Energy bounds for the spin-½ Heisenberg chain with bonds from the substitution A → AAB, B → AA

An infinite chain has spins Sₙ of length ½ (ħ = 1). A bond of type A adds 0.25 Sₙ·Sₙ₊₁ to H, and one of type B adds Sₙ·Sₙ₊₁. The letters are those of the infinite word that A → AAB, B → AA generates. Bound the ground-state energy per site, e.

Bounds are rounded outwards (lower ones down, upper ones up). Gaps come from the printed bounds.

The word begins AABAABAAAABAABAAAABAABAA. The letter counts transform by [[2, 2], [1, 0]], with leading eigenvalue 1 + √3, so A and B have frequencies −1 + √3 and 2 − √3. Counting longer words in the substituted ones gives theirs likewise. Share each term equally among the windows of three spins that hold it. H is the sum of the windows' operators, so e is at least the mean of their lowest levels.

bonds | frequency | operator | lowest level
AA | −3 + 2√3 | 0.125 S₁·S₂ + 0.125 S₂·S₃ | −0.125
AB | 2 − √3 | 0.125 S₁·S₂ + 0.5 S₂·S₃ | −(5 + 2√13)/32 ≈ −0.3816
BA | 2 − √3 | 0.5 S₁·S₂ + 0.125 S₂·S₃ | −(5 + 2√13)/32 ≈ −0.3816

So e ≥ −0.2626.

On four spins equal shares give −0.2679. Shares may depend on the word, if they still add up along the chain. These optimized and rounded ones do better:

bonds | frequency | operator | lowest level
AAA | −5 + 3√3 | 0.2 S₂·S₃ + 0.05 S₃·S₄ | −(5 + 2√13)/80 ≈ −0.1526
AAB | 2 − √3 | 0.1 S₂·S₃ + 0.3 S₃·S₄ | −(2 + √7)/20 ≈ −0.2323
ABA | 2 − √3 | 0.1 S₁·S₂ + 0.4 S₂·S₃ + 0.05 S₃·S₄ | −0.3125
BAA | 2 − √3 | 0.3 S₁·S₂ + 0.2 S₂·S₃ + 0.05 S₃·S₄ | −(11 + 2√37)/80 ≈ −0.2896

So e ≥ −0.2536.

On five spins equal shares give −0.2552. These optimized and rounded ones do better:

bonds | frequency | operator | lowest level
AAAA | (−5 + 3√3)/2 | 0.04 S₁·S₂ + 0.08 S₂·S₃ + 0.1 S₃·S₄ + 0.03 S₄·S₅ | −0.1194
AAAB | (−5 + 3√3)/2 | 0.04 S₁·S₂ + 0.12 S₂·S₃ + 0.08 S₃·S₄ + 0.2 S₄·S₅ | −0.2473
AABA | 2 − √3 | 0.08 S₂·S₃ + 0.3 S₃·S₄ + 0.07 S₄·S₅ | −(9 + 6√3)/80 ≈ −0.2424
ABAA | 2 − √3 | 0.06 S₁·S₂ + 0.3 S₂·S₃ + 0.06 S₃·S₄ + 0.01 S₄·S₅ | −0.2388
BAAA | (−5 + 3√3)/2 | 0.2 S₁·S₂ + 0.08 S₂·S₃ + 0.12 S₃·S₄ + 0.03 S₄·S₅ | −0.2459
BAAB | (9 − 5√3)/2 | 0.2 S₁·S₂ + 0.12 S₂·S₃ + 0.1 S₃·S₄ + 0.2 S₄·S₅ | −0.3273

So e ≥ −0.2447.

From above, cut the chain into blocks in symmetrized ground states, so that cut bonds average to zero. For example, open blocks have ground energies −0.188 for A, −0.750 for B, −0.404 for AAA, −0.948 for AAB and −0.808 for ABA. Optimized cuts give e ≤ −0.219 for blocks of up to 2 spins, −0.2288 for 4, −0.2325 for 6, −0.2337 for 8, −0.2338 for 10, −0.2343 for 12 and −0.2346 for 14. With up to six, the main blocks are ABAAA (58.8% of the spins), BAABA (21.5%) and B (19.6%), which as rounded add up to 99.9%. After 7 substitutions A and B become blocks of 1224 and 896 spins that tile the chain with the frequencies of A and B. On them, matrix-product states of bond dimension 16 have energies of at most −288.36 and −211.31, so the mean energy over the mean length gives e ≤ −0.2356.

In the optimized lower bounds below, each window may pass to the next any operator on their common spins, which can beat the shares printed above. A gap is the distance to −0.2356, as a fraction of |e| ≈ 0.2356.

spins | words | equal shares | gap | optimized | gap | time
3 | 3 | −0.2626 | 11% | −0.2626 | 11% | 0.1 s
4 | 4 | −0.2679 | 14% | −0.253 | 7.4% | 0.1 s
5 | 6 | −0.2552 | 8.3% | −0.2432 | 3.2% | 0.3 s
6 | 7 | −0.255 | 8.2% | −0.2391 | 1.5% | 0.6 s
7 | 8 | −0.250 | 6.1% | −0.2376 | 0.85% | 1 s
8 | 9 | −0.250 | 6.1% | −0.2376 | 0.85% | 3 s

Hence −0.2376 ≤ e ≤ −0.2356. The lower bound comes from the optimized windows of seven spins in this table, by a separate certificate that is not printed.